Lowest level of a decomino with repulsive, free and hard walls

· · A B C
· D E F ·
G H I · ·
J · · · ·

In the union of these 10 unit squares, a particle has the energy ∫|∇ψ|² + ∮αψ², so that ∂ψ/∂n + αψ = 0 on the boundary. Here α = ∞ (hard, ψ = 0) along the bottom of J and the left of A; α = 0 (free, or Neumann) along the top of ABC and the bottom of F; and α = 0.5 on every other wall. Bound the lowest eigenvalue λ, in the continuum. Where is the coarse lower bound's slack?

Bounds are rounded outwards (lower ones down, upper ones up). Gaps come from the printed bounds.

Along a straight run of squares, the energy per unit probability is at least the lowest level of an interval with the same length and end coefficients.

direction | runs | length | α at the ends | level ≥
along x | ABC | 3 | 0.5, ∞ | 0.525
along x | DEF, GHI | 3 | 0.5, 0.5 | 0.264
along x | J | 1 | 0.5, 0.5 | 0.921
along y | AEI | 3 | 0, 0.5 | 0.108
along y | BF | 2 | 0, 0 | 0
along y | C | 1 | 0, 0.5 | 0.426
along y | DH | 2 | 0.5, 0.5 | 0.426
along y | GJ | 2 | 0.5, ∞ | 1.028

No square's two runs are cheaper than F's, so slicing gives λ ≥ 0.264.

From above, try a piecewise bilinear ψ with these corner values:

 ·  ·  0 11 15 12
 ·  3  0 11 12  9
 2  4  7  9 10  ·
 2  3  6  5  ·  ·
 0  0  ·  ·  ·  ·

Summed over A to J, ∫|∇ψ|² = (726 + 60 + 108 + 132 + 372 + 30 + 16 + 60 + 48 + 40)/6 = 796/3 and ∫ψ² = (1452 + 5430 + 5238 + 498 + 1806 + 3984 + 280 + 930 + 1662 + 76)/36 = 5339/9. The integral of ψ² is 478 where α = 0.5. So λ ≤ 4539/5339 ≤ 0.8502.

Hersch's method gives each shared edge its own number p, and adds p∫ψ² over that edge to the energy on one side and −p∫ψ² on the other, which changes nothing in total. Each square then separates into intervals with these Robin coefficients at their ends (α at walls), and λ is at least the lowest square's level. The table gives each interval's two coefficients and its ground state, with rounded constants and coordinates measured within the square, and adds up the exact levels, each rounded down.

square | x ends: ground state | y ends: ground state | level ≥
A | (∞, −0.48): sin(1.19x) | (−0.6, 0): cosh(0.861(1−y)) | 1.407 − 0.742 = 0.665
B | (0.48, 0.15): cos(0.759x − 0.56) | (0.09, 0): cos(0.296(1−y)) | 0.576 + 0.087 = 0.663
C | (−0.15, 0.5): cos(0.496x + 0.29) | (0.5, 0): cos(0.653(1−y)) | 0.245 + 0.426 = 0.671
D | (0.5, −0.22): cos(0.394x − 0.90) | (0.08, 0.5): cos(0.719y − 0.11) | 0.155 + 0.516 = 0.671
E | (0.22, −0.32): cosh(0.420x + 0.58) | (0.32, 0.6): cos(0.916y − 0.34) | −0.177 + 0.839 = 0.662
F | (0.32, 0.5): cos(0.872x − 0.35) | (0, −0.09): cosh(0.305y) | 0.760 − 0.093 = 0.667
G | (0.5, −0.75): cosh(0.824x + 0.70) | (1.08, 0.5): cos(1.16y − 0.75) | −0.680 + 1.341 = 0.661
H | (0.75, −0.2): cos(0.580x − 0.91) | (0.5, −0.08): cos(0.577y − 0.71) | 0.336 + 0.332 = 0.668
I | (0.2, 0.5): cos(0.802x − 0.24) | (0.5, −0.32): sin(0.137y + 0.27) | 0.643 + 0.018 = 0.661
J | (0.5, 0.5): cos(0.960x − 0.48) | (∞, −1.08): sinh(0.494y) | 0.921 − 0.244 = 0.677

Hence λ ≥ 0.661, set by G and I. Subdividing tightens this. Each row below uses the optimal p on its grid for the lower bound, and Rayleigh–Ritz with piecewise biquadratic functions for the upper one. Graded parts grow as 1:3:5:… from both ends.

parts per side | numbers p | functions | lower | upper | gap/upper | time
1 | 11 | 53 | 0.666 | 0.761 | 12% | 10 ms
2 equal | 62 | 187 | 0.689 | 0.749 | 8.0% | 20 ms
4 graded | 284 | 695 | 0.711 | 0.738 | 3.7% | 50 ms
8 graded | 1208 | 2671 | 0.722 | 0.734 | 1.6% | 0.1 s
16 graded | 4976 | 10463 | 0.7269 | 0.7315 | 0.63% | 0.7 s

With undivided squares, the best p makes all 10 levels equal, and their Lagrange multipliers act as probabilities. On the best trial state the 10 inequalities have a total slack of 0.7315 − 0.666 ≈ 0.066. The shares, uncertified, are:

square | multiplier | trial probability | slack
B | 20.3% | 22.6% | 3.5%
C | 16.7% | 19.8% | 0.8%
F | 18.1% | 19.3% | 3.1%
E | 12.9% | 11.0% | 46.8%
I | 8.9% | 8.1% | 5.6%
A | 6.5% | 6.7% | 19.0%
H | 6.7% | 5.4% | 0.5%
D | 7.4% | 4.9% | 19.3%
G | 2.1% | 1.8% | 0.5%
J | 0.4% | 0.4% | 0.9%